Bounds on the magnetization curve of the spin-1/2 Heisenberg antiferromagnet on the body-centred cubic lattice

Spins 1/2 sit on the infinite body-centred cubic lattice. Its 3D cell has one site (A), and A(1,0,0) is A shifted by (1,0,0) cells. Each cell's four bonds are equivalent, with J = 1: A–A(1,0,0), A–A(0,1,0), A–A(0,0,1), A–A(1,1,1).
H = Σ J Sᵢ·Sⱼ − h Σ Sᶻᵢ counts each bond once, with ħ = 1. Bound the ground-state energy per site e at every h ≥ 0, and the field h* at which all spins become polarized.

Decimal bounds and ranges are rounded outwards (lower ends down, upper ends up). Gaps come from the rounded bounds.

Let c be the mean of ⟨S·S⟩ over the bonds, and m that of ⟨Sᶻ⟩. Then e = 4c − hm. A piece with total spin T has Tᶻ ≤ T, so any rising line under its levels, plotted against T, is an operator inequality in Tᶻ. Averaged over the piece's symmetry copies, it holds for these means in any state. S₁, S₂, … are a piece's spins as listed, and a sum of spins shares its letter with its quantum number.

The bond A–A(1,0,0) has levels −3/4, 1/4 at T = 0, 1, so c ≥ max[−3/4, 2m − 3/4].
(a) On the eight-arm star {A, A(1,0,0), A(−1,0,0), A(0,1,0), A(0,−1,0), A(0,0,1), A(0,0,−1), A(1,1,1), A(−1,−1,−1)}, K = S₂+…+S₉ and T = S₁+K give S₁·K = (1/2)T(T+1) − (1/2)K(K+1) − 3/8. Its lowest level for each T is −1, −3/2, −2, −5/2, 2 at T = 1/2, 3/2, 5/2, 7/2, 9/2, and Tᶻ averages to 9m. So
  8c ≥ max[−5/2, (81/2)m − 73/4].

Minimizing e under these, with c ≤ 1/4 and |m| ≤ 1/2, gives a broken line:
h | optimal c | optimal m | e ≥
0 to 8 | −5/16 | 7/32 | −5/4 − (7/32)h
above 8 | 1/4 | 1/2 | 1 − (1/2)h
As e is concave in h, and its slope is at least −1/2, only the corners need proof, each by a positive combination of the inequalities:
  h = 0: e = 4c ≥ −5/4
  h = 8: e = 4(c − 2m) ≥ −3

Trial states give upper bounds. In the cone state the spins have an azimuth advancing by 180°, 180° and 180° per cell along the axes, and one polar angle θ. So e ≤ −sin²θ + cos²θ − (1/2)h cos θ, which is least at cos θ = (1/8)h, up to 1.
State 1 has all spins up: c = 1/4 and m = 1/2, so e ≤ 1 − (1/2)h.

The pieces are added one at a time below. Gaps are relative to 1.000, the size of the trial energy at h = 0. The last column is what the inequalities allow once e is at most the trial energy, before that is rounded.
h | e ≥ from bonds | with (a) | e ≤ | gap | m over its saturated value
0 | −3.000 | −1.250 | −1.000 (cone) | 25% | ≤ 0.50
2 | −3.000 | −1.688 | −1.125 (cone) | 56% | ≤ 0.63
4 | −3.000 | −2.125 | −1.500 (cone) | 63% | 0.12 to 0.75
6 | −3.000 | −2.563 | −2.125 (cone) | 44% | 0.29 to 0.88

Above h = 8 the lower bound equals the polarized state's energy, so h* ≤ 8. The cone is lower than that state up to h = 8. So h* = 8 exactly.